A correlation in the Ising antiferromagnet in a field on the edge-decorated triangular lattice

The infinite edge-decorated triangular lattice has sites A, B, C and D in each cell (x,y). The bonds are A–B, A–B(−1,0), B–C, B–C(1,−1), B–D, B–D(0,−1) and their translates, where a bare letter means cell 0. Each site has a spin + or −, and δᵢⱼ is 1 for equal spins and 0 otherwise, while uᵢ is 1 for + and 0 for −. The Boltzmann weight has a factor (2/3)^δᵢⱼ for each bond and (5/2)^uᵢ for each site. Up to a shift of the energy's zero, that is H = −ΣJσᵢσⱼ − hΣσᵢ with βJ = −0.203 and βh = 0.458. Bound ⟨δᵢⱼ⟩ on sites A and B(−1,0), averaged over the lattice's symmetries, in any periodic Gibbs state.

Bounds are rounded outwards (lower ones down, upper ones up), and the gaps between them come from the printed numbers.

Averaging over lattice symmetries keeps a state Gibbs. In a Gibbs state any finite set of free sites has Boltzmann probabilities given its boundary (the Dobrushin–Lanford–Ruelle equations), but the boundary's distribution is unknown. So any quantity's average lies between its least and greatest conditional mean, and terms that average to zero by symmetry may be added to it first. The tables give these conditional means, with one boundary state for each distinct row of means, and in each ⟨X⟩ is the wanted average.

Let site 0 = A be free, with the boundary 1 = B, 2 = B(−1,0). Take X = (δ₀₁ + δ₀₂)/2.
boundary | odds +:− | X
++ | 10:9 | 10/19
+− | 5:2 | 1/2
−− | 45:8 | 8/53
X is least at −−, so ⟨X⟩ ≥ 8/53. X is greatest at ++, so ⟨X⟩ ≤ 10/19.

Let sites 0 = B(−1,0) and 1 = A be free, with the boundary 2 = A(−1,0), 3 = C(−1,0), 4 = C(0,−1), 5 = D(−1,0), 6 = D(−1,−1), 7 = B. Take X = δ₀₁, Y = u₁, V = (u₂ + u₃ + u₄ + u₅ + u₆)/5 and W = (δ₀₂ + δ₀₃ + δ₀₄ + δ₀₅ + δ₀₆ + δ₁₇)/6. By symmetry ⟨Y⟩ = ⟨V⟩ and ⟨X⟩ = ⟨W⟩.
boundary | odds ++:+−:−+:−− | X | Y | V | W | X − (8/19)(Y − V) + (2/11)(X − W) | X − (11/34)(Y − V) − (6/59)(X − W)
++++++ | 800:720:3645:1458 | 0.3409 | 0.6711 | 1 | 0.3031 | 0.486 | 0.443
+++++− | 800:320:3645:648 | 0.267504 | 0.821171 | 1 | 0.202229 | 0.35467 | 0.319
++++−+ | 200:180:405:162 | 362/947 | 605/947 | 4/5 | 0.474 | 0.433 | 0.444
++++−− | 200:80:405:72 | 272/757 | 605/757 | 4/5 | 0.385 | 0.355 | 0.362
+++−−+ | 50:45:45:18 | 34/79 | 95/158 | 3/5 | 253/474 | 0.411 | 0.440
+++−−− | 50:20:45:8 | 58/123 | 95/123 | 3/5 | 172/369 | 0.400 | 0.415
++−−−+ | 50:45:20:8 | 58/123 | 70/123 | 2/5 | 172/369 | 0.401 | 0.416
++−−−− | 225:90:90:16 | 241/421 | 315/421 | 2/5 | 0.4173 | 0.454 | 0.44401
+−−−−+ | 450:405:80:32 | 482/967 | 530/967 | 1/5 | 0.316 | 0.385 | 0.367
+−−−−− | 2025:810:360:64 | 0.641 | 0.732 | 1/5 | 0.276 | 0.483 | 0.432
−−−−−+ | 4050:3645:320:128 | 0.513 | 0.537 | 0 | 0.135 | 0.356 | 0.301
−−−−−− | 18225:7290:1440:256 | 0.6792 | 0.7227 | 0 | 0.0982 | 0.481 | 0.386
X − (8/19)(Y − V) + (2/11)(X − W) is least at +++++−, so ⟨X⟩ ≥ 0.3546. X − (11/34)(Y − V) − (6/59)(X − W) is greatest at ++−−−−, so ⟨X⟩ ≤ 0.4441.

Let sites 0 = A, 1 = B and 2 = A(1,0) be free, with the boundary 3 = B(−1,0), 4 = C, 5 = C(1,−1), 6 = D, 7 = D(0,−1), 8 = B(1,0). Take X = (δ₀₁ + δ₁₂)/2, Y = (u₀ + u₂)/2, V = (u₄ + u₅ + u₆ + u₇)/4 and W = (δ₀₃ + δ₁₄ + δ₁₅ + δ₁₆ + δ₁₇ + δ₂₈)/6. By symmetry ⟨Y⟩ = ⟨V⟩ and ⟨X⟩ = ⟨W⟩.
boundary | X | Y | V | W | X − (5/16)(Y − V) + (21/43)(X − W) | X − (11/45)(Y − V) − (2/21)(X − W)
++++++ | 0.3550 | 0.6602 | 1 | 0.4120 | 0.433 | 0.443
+++++− | 0.323 | 0.739 | 1 | 0.316 | 0.408 | 0.386
++++−+ | 0.4003 | 0.6248 | 3/4 | 0.5337 | 0.374 | 0.444
++++−− | 0.397 | 0.710 | 3/4 | 0.455 | 0.381 | 0.412
+++−−+ | 0.4473 | 0.5880 | 1/2 | 0.5293 | 0.380 | 0.434
+++−−− | 141/296 | 0.678 | 1/2 | 419/888 | 0.423 | 0.432
++−−−+ | 0.4834 | 0.5599 | 1/4 | 0.4128 | 0.421 | 0.401
++−−−− | 0.5404 | 0.6524 | 1/4 | 0.3700 | 0.498 | 0.426
+−−−−+ | 0.505 | 0.543 | 0 | 0.240 | 0.465 | 0.347
+−−−−− | 0.580 | 0.636 | 0 | 0.202 | 0.566 | 0.389
−++++− | 0.2843 | 0.8172 | 1 | 0.2188 | 0.3734 | 0.323
−+++−− | 96/251 | 0.794 | 3/4 | 0.372 | 0.374 | 0.371
−++−−− | 0.495 | 0.767 | 1/2 | 0.411 | 0.453 | 0.422
−+−−−− | 0.5900 | 0.7440 | 1/4 | 0.3255 | 0.565 | 0.44405
−−−−−− | 0.651 | 0.729 | 0 | 0.165 | 0.661 | 0.427
X − (5/16)(Y − V) + (21/43)(X − W) is least at −++++−, so ⟨X⟩ ≥ 0.3734. X − (11/45)(Y − V) − (2/21)(X − W) is greatest at −+−−−−, so ⟨X⟩ ≤ 0.4441.

Using every such identity gives a linear program for the boundary states' probabilities. Each row below adds one set of free sites, which replaces any that it contains. Gaps are relative to |⟨δᵢⱼ⟩ − 1/2|, the distance from random states, which is 0.0951 at the last row's midpoint.
region added | unknowns | ⟨δᵢⱼ⟩ ≥ | ⟨δᵢⱼ⟩ ≤ | gap | time
each single site | 16 | 0.308 | 0.467 | 167% | 0.01 s
B(−1,0), A | 40 | 0.378 | 0.428 | 53% | 0.01 s
A, B, A(1,0) | 24 | 0.384 | 0.424 | 42% | <0.01 s
B(−1,0), C(−1,0), A | 64 | 0.391 | 0.418 | 28% | 0.02 s
D(−1,−1), B(−1,0), C(−1,0), A | 44 | 0.391 | 0.418 | 28% | 0.02 s
C(1,−1), A, B, C, A(1,0) | 44 | 0.4010 | 0.4101 | 9.6% | 0.02 s
D(0,−1), C(1,−1), A, B, C, A(1,0) | 40 | 0.4010 | 0.4094 | 8.8% | 0.03 s
D(0,−1), C(1,−1), A, B, C, D, A(1,0) | 13 | 0.4010 | 0.4094 | 8.8% | 0.01 s
D(−1,0), A, B, C, D, B(−1,1), C(−1,1), A(0,1) | 157 | 0.4010 | 0.4090 | 8.4% | 0.7 s
C(1,−1), D(−1,0), A, B, C, D, B(−1,1), C(−1,1), A(0,1) | 97 | 0.4010 | 0.4088 | 8.2% | 0.4 s

In row 8, the range is [0.3663, 0.4249] from one region and its own symmetries alone, [0.3941, 0.4094] with identities between single sites and [0.4010, 0.4094] with those between pairs. The largest shifts, in total variation, that each neighbour alone can cause in a site's distribution sum to as much as 6×450/2299 ≈ 1.17, so Dobrushin's criterion does not apply. With the weight (2/3)^(δᵢⱼ) changed to w^(δᵢⱼ), row 8 gives [0.0631, 0.0689] at w = 1/3, [0.2343, 0.2417] at w = 1/2, [0.4897, 0.4911] at w = 4/5 and [0.5306, 0.5309] at w = 7/8.